An electron in a layer with image forces, an electric field, a magnetic field and a Neumann wall: local-energy bounds

In effective atomic units, H = −½ d²/dz² − 0.25/z − 0.25z + 0.03125(z − 1)² acts in the 1D continuum region 0 < z < 4, with ψ = 0 at z = 0 and ∂ψ/∂z = 0 at z = 4. The 1/z term is the attraction to an image charge. The electric force is 0.25, towards the right wall. A magnetic field B = 0.25 lies in the plane of the walls, and the momentum along them centres its parabola at z = 1. Bound E, the lowest level, from both sides.

Bounds are rounded outwards (lower ones down, upper ones up). Gaps come from the printed numbers.

Put z = 4x and write ψ = f(x). On 0 < x < 1,
  Hf = [−x f″ − (2 − x + 40x² − 16x³)f]/(32x).
The boundary conditions are f(0) = 0 and f′(1) = 0. If f > 0 inside, E lies between the extremes of the local energy e = Hf/f (Barta). For e to stay finite, f needs f″(0) = −2f′(0).

For f = a₀ + a₁x + a₂x² + a₃x³ that means a₀ = 0, a₁ + a₂ = 0 and a₁ + 2a₂ + 3a₃ = 0, so f = 3x − 3x² + x³ = x(3 − 3x + x²). Then e = (3 − 125x + 169x² − 88x³ + 16x⁴)/(96 − 96x + 32x²), which is least at x = 1 and greatest at x = 0, so −0.78125 ≤ E ≤ 0.03125.

Degree 4 allows:
  f = x(1 − x + 3x² − 2x³) = x − x² + 3x³ − 2x⁴,
  f′ = 1 − 2x + 9x² − 8x³,
  f″ = −2 + 18x − 24x²,
  32x·Hf = −15x² − 23x³ + 63x⁴ − 138x⁵ + 128x⁶ − 32x⁷,
  e = (−15 − 23x + 63x² − 138x³ + 128x⁴ − 32x⁵)/(32 − 32x + 96x² − 64x³).
Expand both polynomials in x^j(1 − x)^(5 − j):
j | numerator | denominator | ratio
0 | −15 | 32 | −0.469
1 | −98 | 128 | −0.766
2 | −179 | 288 | −0.622
3 | −237 | 352 | −0.673
4 | −126 | 192 | −0.656
5 | −17 | 32 | −0.531
The denominators are positive, so f has no other zero and e is a weighted mean of the ratios. Rows 1 and 0, rounded outwards, prove −0.766 ≤ E ≤ −0.468. Subdivision sharpens that to −0.658 ≤ E ≤ −0.468, with e least near x = 0.44.

Degree 9 does better:
  f = x(10 − 10x + 38x² − 57x³ + 69x⁴ − 80x⁵ + 56x⁶ − 20x⁷ + 3x⁸) = 10x − 10x² + 38x³ − 57x⁴ + 69x⁵ − 80x⁶ + 56x⁷ − 20x⁸ + 3x⁹,
  f′ = 10 − 20x + 114x² − 228x³ + 345x⁴ − 480x⁵ + 392x⁶ − 160x⁷ + 27x⁸,
  f″ = −20 + 228x − 684x² + 1380x³ − 2400x⁴ + 2352x⁵ − 1120x⁶ + 216x⁷,
  32x·Hf = −198x² + 198x³ − 668x⁴ + 525x⁵ + 765x⁶ − 2744x⁷ + 4184x⁸ − 3546x⁹ + 1699x¹⁰ − 440x¹¹ + 48x¹²,
  e = (−198 + 198x − 668x² + 525x³ + 765x⁴ − 2744x⁵ + 4184x⁶ − 3546x⁷ + 1699x⁸ − 440x⁹ + 48x¹⁰)/(320 − 320x + 1216x² − 1824x³ + 2208x⁴ − 2560x⁵ + 1792x⁶ − 640x⁷ + 96x⁸).
Expand both polynomials in x^j(1 − x)^(10 − j):
j | numerator | denominator | ratio
0 | −198 | 320 | −0.61875
1 | −1782 | 2880 | −0.61875
2 | −7796 | 12736 | −0.61212
3 | −21451 | 34784 | −0.61669
4 | −39212 | 63808 | −0.61453
5 | −49485 | 80800 | −0.61244
6 | −43078 | 70272 | −0.61302
7 | −25111 | 40864 | −0.61450
8 | −9261 | 15072 | −0.61445
9 | −1941 | 3168 | −0.61269
10 | −177 | 288 | −0.61458
Rows 0 and 2 prove −0.61875 ≤ E ≤ −0.61212. Subdivision sharpens that to −0.61875 ≤ E ≤ −0.61370, with e least at x = 0.

The next level is Δ ≈ 0.694 higher. Polynomials fitted to flatten e about a numerical solution's energy, checked exactly, give:
degree | lower | upper | gap/Δ | seconds
5 | −0.636 | −0.588 | 0.069 | 0.009
7 | −0.6173 | −0.6104 | 0.0099 | 0.01
9 | −0.61407 | −0.61378 | 4.2e-4 | 0.01
11 | −0.613932 | −0.613920 | 1.7e-5 | 0.02
14 | −0.613926337 | −0.613926262 | 1.1e-7 | 0.03

At E ≈ −0.6139 the eigenfunction's series begins x − x² + 3.77x³ − 5.68x⁴ + 7.26x⁵, and f/10 begins x − x² + 3.8x³ − 5.7x⁴ + 6.9x⁵. The printed f of degree 9 has ⟨z⟩ ≈ 2.986, against 2.986 for the eigenfunction (both uncertified). Its bounds are 0.0073 Δ apart, while its mean energy is only 1.2e-7 Δ above E (from unrounded values).

The lowest level of H + gz is concave in g, with slope ⟨z⟩. Local-energy bounds put it above −0.6109410 at g = 0.001, above −0.6169132 at g = −0.001 and below −0.6139262 at g = 0. The two chords give 2.9852 ≤ ⟨z⟩ ≤ 2.9870.